Band bottom of a centred rectangular array of quantum dots with plane group cm

A particle in the infinite continuum has H = −∇²/(4π²) + V. The cell is spanned by perpendicular vectors of lengths 1 and 0.8, with the extra translation (1/2, 1/2). With centres in fractional coordinates, V = −2 in discs of radius 0.08 centred at (1/4, 1/4) and (1/4, 3/4); V = −2 in a disc of radius 0.12 centred at (0, 0.9); and V = 0 elsewhere. Bound its least energy E₀.

Bounds are rounded outwards (lower ones down, upper ones up), and each term in a sum's upper bound is rounded up. Percentage widths come from the printed numbers.

The discs fill f = 4×π×0.08²/0.8 ≈ 0.10053 and 2×π×0.12²/0.8 ≈ 0.1131 of the cell. So ⟨V⟩ ≈ −0.4273, its variance is σ² ≈ 0.6720, and −2 ≤ E₀ ≤ −0.427. Wave vectors are listed in the reciprocal basis, so exp(2πi G·r) is periodic for integers G = (h, j) with h + j even, and |G|² = h² + 1.5625j². The ground state is periodic, and every wave but the constant has kinetic energy t = |G|² ≥ 2.5625. Temple's bound is ⟨V⟩ − σ²/(2.5625 − 2 − ⟨V⟩) ≥ −1.107. Capping all those t at 2.5625 lowers H to 2.5625 + V minus 2.5625 times the projector on the constant. So E is a lower bound if 2.5625 + V − E is positive, with harmonic mean at least 2.5625. At E = −0.803 that mean is 1/(0.10053/1.3655 + 0.1131/1.3655 + 0.78637/3.3655) ≈ 2.5634.

The Fourier coefficients are V(G) = Σ V f F S, where F = 2J₁(x)/x at x = 2π|G| × radius, and S is the mean of exp(−2πi G·r) over the centres. Let w sum |V(G)|² over a set of equivalent G, so that by Parseval the w total σ². Off the constant, H ≥ t − 2, so by the Schur complement any E below 0.5625 with Σ w/(t − 2 − E) ≤ ⟨V⟩ − E is a lower bound. Try E = −0.598, with F and w calculated from unrounded values:

G | count | t | x | F | S | w | w/(t − 1.402) ≤
(1, 1) | 4 | 2.5625 | 0.80, 1.21 | 0.921, 0.829 | 0, 0.809 + 0.588i | 0.1405 | 0.1211
(2, 0) | 2 | 4 | 1.01, 1.51 | 0.879, 0.741 | −1, 1 | 0.000162 | 0.0001
(0, 2) | 2 | 6.25 | 1.26, 1.88 | 0.815, 0.617 | −1, 0.309 + 0.951i | 0.06440 | 0.0133
(2, 2) | 4 | 10.25 | 1.61, 2.41 | 0.709, 0.428 | 1, 0.309 + 0.951i | 0.1531 | 0.0174
(3, 1) | 4 | 10.5625 | 1.63, 2.45 | 0.702, 0.415 | 0, 0.809 + 0.588i | 0.03531 | 0.0039
(1, 3) | 4 | 15.0625 | 1.95, 2.93 | 0.594, 0.250 | 0, −0.309 + 0.951i | 0.0128 | 0.0010
(4, 0) | 2 | 16 | 2.01, 3.02 | 0.573, 0.221 | 1, 1 | 0.05456 | 0.0038
(4, 2) | 4 | 22.25 | 2.37, 3.56 | 0.444, 0.064 | −1, 0.309 + 0.951i | 0.0295 | 0.0015

The remaining 0.1817, or 27% of σ², has t ≥ 23.0625 and adds at most 0.0084. The total, 0.1705, is under ⟨V⟩ − E ≥ 0.1707, so E₀ ≥ −0.598, which beats −0.803.

Now keep all waves below t = Λ, and write [g] for a function's matrix in them. Schur's bound subtracts ([V²] − [V]²)/(Λ − 2 − E) from [V]. Capping the kinetic energy at Λ replaces [V] by [1/(Λ + V − E)]⁻¹ − Λ + E, since a positive g is at least [1/g]⁻¹. Either way, E is a lower bound if t plus that matrix has no eigenvalue below E.

waves | Λ | Ritz (upper) | Schur | capped | width/(⟨V⟩ − E₀) | time
1 | 2.56 | −0.42 | −0.89 | −0.81 | 366% | 3 ms
9 | 10.25 | −0.498 | −0.566 | −0.560 | 58% | 3 ms
23 | 22.25 | −0.529 | −0.542 | −0.542 | 12% | 4 ms
67 | 56.25 | −0.5331 | −0.5358 | −0.5357 | 2.4% | 12 ms
199 | 160 | −0.53379 | −0.53432 | −0.53432 | 0.50% | 0.1 s
593 | 478 | −0.53391 | −0.53403 | −0.53403 | 0.11% | 1.8 s

So −0.53403 ≤ E₀ ≤ −0.53391. The table's percentages take ⟨V⟩ − E₀ as 0.10661. From 67 waves on, the width falls about as Λ^−1.4. The Ritz state has kinetic energy 0.12, and 12% and 21% of its weight in the two sets of discs, which fill 10% and 11%.

Second-order perturbation theory has Σw/t ≈ 0.0548 + 4×10⁻⁵ + 0.0103 + 0.0149 + 0.0033 + 0.0008 + 0.0034 + 0.0013, plus at most 0.0079. Its energy, in [−0.525, −0.516], is provably too high.

At other strengths:

V scaled by | ⟨V⟩ | capped, one wave | E₀ from 199 waves
−1 | 0.427 | 0.254 | [0.3485, 0.3489]
0.25 | −0.107 | −0.126 | [−0.1128, −0.1127]
1 | −0.427 | −0.803 | [−0.53432, −0.53379]
4 | −1.709 | −6.150 | [−3.8264, −3.8173]